Temple and Lehmann bounds for the smeared Cornell potential for strangeonium in the s wave

In the continuum in three dimensions, H = −2∇² + V(r), in GeV and GeV⁻¹, for two quarks of mass 0.5, with V(r) = −0.6 erf(2r)/r + 0.18r. Bound the lowest level E with ℓ = 0, using N-term polynomials in r times r e^(−0.5r) or in r² times r e^(−0.07r²) as reduced radial functions. Errors are relative to the kinetic energy.

Bounds are rounded outwards (lower ones down, upper ones up), and Temple's parameter ρ is rounded down. Errors and the gap come from the printed numbers.

Temple's bound, E ≥ ⟨H⟩ − σ²/(ρ − ⟨H⟩) with σ² = ⟨H²⟩ − ⟨H⟩², follows from (H − E)(H − ρ) ≥ 0. It needs a ρ above ⟨H⟩ and no higher than the rest of this sector's spectrum. Interval arithmetic shows V ≥ 2.0207 − 0.0072/sinh²(0.15r) − 2.168622 sech²(0.15r). That Pöschl–Teller potential, a constant plus 2[α²s(s − 1)/sinh²(αr) − α²b(b + 1) sech²(αr)] with α = 0.15, s = 0.8 and b = 6.46, adds 2[−α²(b − s − 2n)²] to that constant for n nodes. It therefore has its second level at 2.0207 + 2[−(0.15·3.66)²] ≈ 1.4179, so take ρ = 1.41. For reference, node counting gives 0.7023134 < E < 0.7023135, with a kinetic energy near 0.399. The tables give the N-term Ritz upper bound, that state's variance and Temple bound, and Lehmann's lower bound. Brackets give errors from the middle of the node count's interval.

For u = r e^(−0.5r), Hu/u = 2/r − 0.5 + 0.18r − 0.6 erf(2r)/r. ⟨1/r⟩ = 1/2 = 0.5, ⟨r⟩ = 3 and ⟨erf(2r)/r⟩ ≈ 0.478074, so ⟨H⟩ ≈ 0.753156. The square is 4/r² − 2/r + 0.97 − 0.18r + 0.0324r² − 2.4 erf(2r)/r² + 0.36 erf²(2r)/r² + 0.6 erf(2r)/r − 0.216 erf(2r), so ⟨H²⟩ ≈ 2.000000 − 1.000000 + 0.970000 − 0.540000 + 0.388800 − 0.924416 + 0.123424 + 0.286844 − 0.214419 ≈ 1.09023 and σ² ≈ 0.52299. Temple subtracts 0.52299/0.65684 ≈ 0.7962.
With u normalized and ru added, the matrices of 1, H and H² are S ≈ [[1, 3], [3, 12]], H ≈ [[0.753156, 2.06439], [2.06439, 11.002]] and G ≈ [[1.09023, 0.37313], [0.37313, 13.9157]]. From the unrounded entries, Ritz's equation is λ² − 2.55117λ + 1.34150 ≈ 0. Lehmann's bound, the best Temple bound in the span, is the root below ρ of det(G − ρH − λ(H − ρS)), here λ² − 12.5953λ + 8.07942 ≈ 0.
N | Ritz | its σ² | its Temple bound | Lehmann
1 | 0.754 (13%) | 0.523 | −0.044 (187%) | −0.044 (187%)
2 | 0.742 (9.9%) | 0.257 | 0.357 (87%) | 0.677 (6.3%)
3 | 0.7062 (0.97%) | 0.0107 | 0.690 (3.1%) | 0.6999 (0.60%)
4 | 0.70287 (0.14%) | 0.00675 | 0.6933 (2.3%) | 0.7008 (0.38%)
6 | 0.702390 (0.019%) | 0.000733 | 0.70135 (0.24%) | 0.70176 (0.14%)
8 | 0.702340 (0.0067%) | 0.00151 | 0.7002 (0.53%) | 0.70195 (0.091%)
At N = 8 (1.8 s), the Ritz state's innermost 1% of probability carries 88% of σ², and its outermost 1% carries 2%. The node count's ρ = 1.484 would take Lehmann's bound to 0.702253 (0.015%).

For u = r e^(−0.07r²), Hu/u = 0.84 + 0.18r − 0.0392r² − 0.6 erf(2r)/r. ⟨r⟩ = 10√14/(7√π) ≈ 3.015720, ⟨r²⟩ = 75/7 ≈ 10.71429 and ⟨erf(2r)/r⟩ ≈ 0.4150008, so ⟨H⟩ ≈ 0.713829. The square is 0.7056 + 0.3024r − 0.033456r² − 0.014112r³ + 0.00153664r⁴ + 0.36 erf²(2r)/r² − 1.008 erf(2r)/r − 0.216 erf(2r) + 0.04704r erf(2r), so ⟨H²⟩ ≈ 0.705600 + 0.911954 − 0.358457 − 0.607969 + 0.294000 + 0.084064 − 0.418321 − 0.215424 + 0.141798 ≈ 0.537245 and σ² ≈ 0.027693. Temple subtracts 0.027693/0.69617 ≈ 0.03978.
Adding r²u gives S ≈ [[1, 10.7143], [10.7143, 191.327]], H ≈ [[0.713829, 7.44606], [7.44606, 199.252]] and G ≈ [[0.537245, 5.31482], [5.31482, 252.318]]. From the unrounded entries, Ritz's equation is λ² − 2.3032376λ + 1.1340324 ≈ 0. Lehmann's is λ² − 2.75135λ + 1.40025 ≈ 0.
N | Ritz | its σ² | its Temple bound | Lehmann
1 | 0.714 (2.9%) | 0.0277 | 0.674 (7.1%) | 0.674 (7.1%)
2 | 0.71323 (2.7%) | 0.02735 | 0.673 (7.3%) | 0.674 (7.1%)
3 | 0.7045 (0.55%) | 0.0120 | 0.687 (3.8%) | 0.690 (3.1%)
4 | 0.7041 (0.45%) | 0.0105 | 0.689 (3.3%) | 0.690 (3.1%)
6 | 0.70295 (0.16%) | 0.00609 | 0.6943 (2.0%) | 0.6951 (1.8%)
8 | 0.70264 (0.082%) | 0.00401 | 0.6969 (1.4%) | 0.6973 (1.3%)
At N = 8 (1.7 s), the Ritz state's innermost 1% of probability carries 48% of σ², and its outermost 1% carries 4%.

With ρ = 1.41, the tables give at best 0.70195 ≤ E ≤ 0.702340, a gap of 0.098%.